Lowest level of a polyomino of 14 squares with repulsive, free and hard walls

· · A B · ·
· C D E F G
· H I J · ·
K L M N · ·

In the union of these 14 unit squares, a particle has the energy ∫|∇ψ|² + ∮αψ², so that ∂ψ/∂n + αψ = 0 on the boundary. Here α = ∞ (hard, ψ = 0) along the top of C; α = 0 (free, or Neumann) along the right of B and the right of G; and α = 2 on every other wall. Bound the lowest eigenvalue λ, in the continuum. How does λ respond to a change of one wall?

Bounds are rounded outwards (lower ones down, upper ones up). Gaps come from the printed bounds.

Along a straight run of squares, the energy per unit probability is at least the lowest level of an interval with the same length and end coefficients.

direction | runs | length | α at the ends | level ≥
along x | AB | 2 | 0, 2 | 0.399
along x | CDEFG | 5 | 0, 2 | 0.081
along x | HIJ | 3 | 2, 2 | 0.631
along x | KLMN | 4 | 2, 2 | 0.399
along y | ADIM, BEJN | 4 | 2, 2 | 0.399
along y | CHL | 3 | 2, ∞ | 0.819
along y | F, G, K | 1 | 2, 2 | 2.960

No square's two runs are cheaper than D's, so slicing gives λ ≥ 0.48.

From above, try a piecewise bilinear ψ with these corner values:

 ·  ·  3  4  6  ·  ·
 ·  0  0 14 10  1  0
 ·  6 17 20  9  2  0
 0  7 18 19  8  ·  ·
 1  4  7  7  3  ·  ·

Summed over A to N, ∫|∇ψ|² = (580 + 336 + 1096 + 1348 + 424 + 388 + 16 + 732 + 28 + 732 + 172 + 652 + 796 + 820)/6 = 4060/3 and ∫ψ² = (1240 + 2760 + 1708 + 6496 + 6520 + 1282 + 28 + 5550 + 12334 + 7422 + 406 + 3226 + 6250 + 3478)/36 = 14675/9. The integral of ψ² is 1208/3 where α = 2. So λ ≤ 19428/14675 ≤ 1.324.

Hersch's method gives each shared edge its own number p, and adds p∫ψ² over that edge to the energy on one side and −p∫ψ² on the other, which changes nothing in total. Each square then separates into intervals with these Robin coefficients at their ends (α at walls), and λ is at least the lowest square's level. The table gives each interval's two coefficients and its ground state, with rounded constants and coordinates measured within the square, and adds up the exact levels, each rounded down.

square | x ends: ground state | y ends: ground state | level ≥
A | (2, −0.14): sin(0.975x + 0.45) | (−0.59, 2): sin(0.395(1−y) + 0.19) | 0.949 + 0.155 = 1.104
B | (0.14, 0): cos(0.366(1−x)) | (−0.13, 2): sin(0.983(1−y) + 0.46) | 0.133 + 0.965 = 1.098
C | (2, −0.97): sinh(0.828x + 0.44) | (−0.32, ∞): sin(1.34(1−y)) | −0.685 + 1.783 = 1.098
D | (0.97, 0.03): cos(0.873x − 0.84) | (−0.13, 0.59): cos(0.576y + 0.22) | 0.761 + 0.331 = 1.092
E | (−0.03, 1.35): cos(0.934x + 0.032) | (0.1, 0.13): cos(0.475y − 0.21) | 0.871 + 0.225 = 1.096
F | (−1.35, 1.19): cosh(1.36(1−x) + 1.3) | (2, 2): cos(1.72y − 0.86) | −1.856 + 2.960 = 1.104
G | (−1.19, 0): cosh(1.36(1−x)) | (2, 2): cos(1.72y − 0.86) | −1.846 + 2.960 = 1.114
H | (2, −0.41): sin(0.705x + 0.34) | (0.31, 0.32): cos(0.773y − 0.38) | 0.497 + 0.598 = 1.095
I | (0.41, 0.22): cos(0.769x − 0.49) | (0.42, 0.13): cos(0.713y − 0.53) | 0.590 + 0.508 = 1.098
J | (−0.22, 2): sin(0.907(1−x) + 0.43) | (0.45, −0.1): cos(0.522y − 0.71) | 0.822 + 0.272 = 1.094
K | (2, −1.4): sinh(1.37x + 0.83) | (2, 2): cos(1.72y − 0.86) | −1.867 + 2.960 = 1.093
L | (1.4, −0.34): sin(0.654x + 0.44) | (2, −0.31): sin(0.820y + 0.39) | 0.428 + 0.672 = 1.100
M | (0.34, 0.31): cos(0.785x − 0.41) | (2, −0.42): sin(0.692y + 0.33) | 0.616 + 0.479 = 1.095
N | (−0.31, 2): sin(0.820(1−x) + 0.39) | (2, −0.45): sin(0.651y + 0.31) | 0.672 + 0.424 = 1.096

Hence λ ≥ 1.092, set by D. Subdividing tightens this. Each row below uses the optimal p on its grid for the lower bound, and Rayleigh–Ritz with piecewise biquadratic functions for the upper one. Graded parts grow as 1:3:5:… from both ends.

parts per side | numbers p | functions | lower | upper | gap/upper | time
1 | 18 | 74 | 1.097 | 1.179 | 7.0% | 9 ms
2 equal | 92 | 260 | 1.118 | 1.167 | 4.2% | 20 ms
4 graded | 408 | 968 | 1.136 | 1.157 | 1.8% | 50 ms
8 graded | 1712 | 3728 | 1.1450 | 1.1535 | 0.74% | 0.2 s
16 graded | 7008 | 14624 | 1.1488 | 1.1523 | 0.30% | 0.9 s

With a single wall changed, the same two methods give these enclosures of λ, for seven of the twelve walls.

wall | α | lower | upper
top of C | ∞ → 0 | 0.9879 | 0.9886
right of G | 0 → ∞ | 1.149 | 1.155
right of B | 0 → ∞ | 1.243 | 1.250
bottom of KLMN | 2 → 0 | 0.7517 | 0.7534
top of FG | 2 → 0 | 1.033 | 1.038
left of K | 2 → 0 | 1.144 | 1.150
left of A | 2 → 0 | 1.104 | 1.114